Random isotopes in a harmonic honeycomb bilayer: the zero-point energy

Atoms of mass 1 on the infinite honeycomb bilayer (one layer directly above the other) have one displacement x each. A site has 3 in-plane bonds and 1 interlayer bond. A bond costs ½K(x_i − x_j)², with K = 1 (in-plane) and 1 (interlayer). Independently, with probability 1/4, each atom has its mass multiplied by 4.
Bound the quantum ground-state energy per atom, e, with ħ = 1.

Bounds and ranges, including those in percent, are rounded outwards (lower ends down, upper ends up). Gaps and other percentages come from the printed bounds.

Let ξ = 1 or 1/4 be the factor on an atom's inverse mass, so that ξ_k = ⟨ξᵏ⟩ = 13/16, 49/64, 193/256, 769/1024, 3073/4096. With D the force-constant matrix in mass-weighted coordinates, e = ½ tr √D per atom. This is 0.95892 to 0.95896 if every ξ = 1, and 0.47946 to 0.47948 if every ξ = 1/4. It is jointly concave in the ξ's and, as a trace norm, jointly convex in their square roots. By Jensen's inequality, the uniform crystal with ξ = 13/16 gives e ≤ 0.8644, and that with ξ = 49/64 = ⟨√ξ⟩² gives e ≥ 0.8390. The latter is also the energy of two pure domains, up to rounding.

At most μ₀ = 1 mode per atom can have ω > 0. The moments μ_k = tr Dᵏ per atom are sums over closed walks on the atoms. Staying has the weight 4/m, and stepping along a bond −K/m. Using one atom j times brings a factor ξ_j:
μ₁ = 4ξ₁ = 13/4
μ₂ = 16ξ₂ + 4ξ₁² = 953/64
μ₃ = 64ξ₃ + 48ξ₁ξ₂ = 4999/64
μ₄ = 256ξ₄ + 256ξ₁ξ₃ + 132ξ₂² + 24ξ₁²ξ₂ + 6ξ₁⁴ ≈ 441.1837
μ₅ = 1024ξ₅ + 1280ξ₁ξ₄ + 1360ξ₂ξ₃ + 240ξ₁²ξ₃ + 240ξ₁ξ₂² + 120ξ₁³ξ₂ ≈ 2617.303

Now 2e sums ω over the modes, and μ_k sums ω²ᵏ. By Hölder's inequality, e ≤ ½√(μ₀μ₁) ≤ 0.9014 and e ≥ ½√(μ₁³/μ₂) ≥ 0.7591. Polynomials that are nonnegative for ω ≥ 0 and have no odd power beyond ω, summed over the modes, do better:
(ω − 1)²(ω − 2.5)²(ω² + 7ω + 14.75) = ω⁶ − 17ω⁴ + 138.1875ω² − 214.375ω + 92.1875 ≥ 0, so 428.75e ≤ 92.1875μ₀ + 138.1875μ₁ − 17μ₂ + μ₃, or e ≤ 0.8543.
ω(ω − 1.5)²(ω − 2.5)²(316ω³ + 2528ω² + 7201ω + 7680) = 316ω⁸ − 5597ω⁶ + 36387.25ω⁴ − 129135.9375ω² + 108000ω ≥ 0, so 216000e ≥ 129135.9375μ₁ − 36387.25μ₂ + 5597μ₃ − 316μ₄, or e ≥ 0.8130.

Such polynomials with n double roots need the moments up to μ_2n, and the best roots are Gauss nodes. The moments are exact, from an expansion in the fluctuations of ξ with the listed number of terms.
n | μ_2n/μ_(2n−1) | terms | e ≥ | e ≤ | gap/upper bound | seconds from n − 1 to n
2 | 5.65 | 220 | 0.813 | 0.852 | 4.6% | 0.002
3 | 6.15 | 1268 | 0.8300 | 0.8441 | 1.7% | 0.004
4 | 6.45 | 6751 | 0.8357 | 0.8423 | 0.78% | 0.01
5 | 6.66 | 34605 | 0.8379 | 0.8416 | 0.44% | 0.07
6 | 6.80 | 173863 | 0.83892 | 0.84120 | 0.27% | 0.3
7 | 6.91 | 859559 | 0.83952 | 0.84101 | 0.18% | 2
In all, 0.83952 ≤ e ≤ 0.84101.

The random mixture lies 0.05% to 0.24% above two pure domains, so zero-point motion strictly favours demixing. At other probabilities, with n = 6 or the domains for the lower bound:
probability | μ₁ | μ₂ | e ≥ | e ≤ | excess over domains
0.1 | 3.7 | 17.9225 | 0.91097 (domains) | 0.91222 | at most 0.14%
0.5 | 2.5 | 10.0625 | 0.71919 (domains) | 0.72189 | at most 0.38%
0.75 | 1.75 | 5.515625 | 0.59932 (domains) | 0.60152 | at most 0.37%
0.9 | 1.3 | 2.9225 | 0.52740 (domains) | 0.52874 | at most 0.26%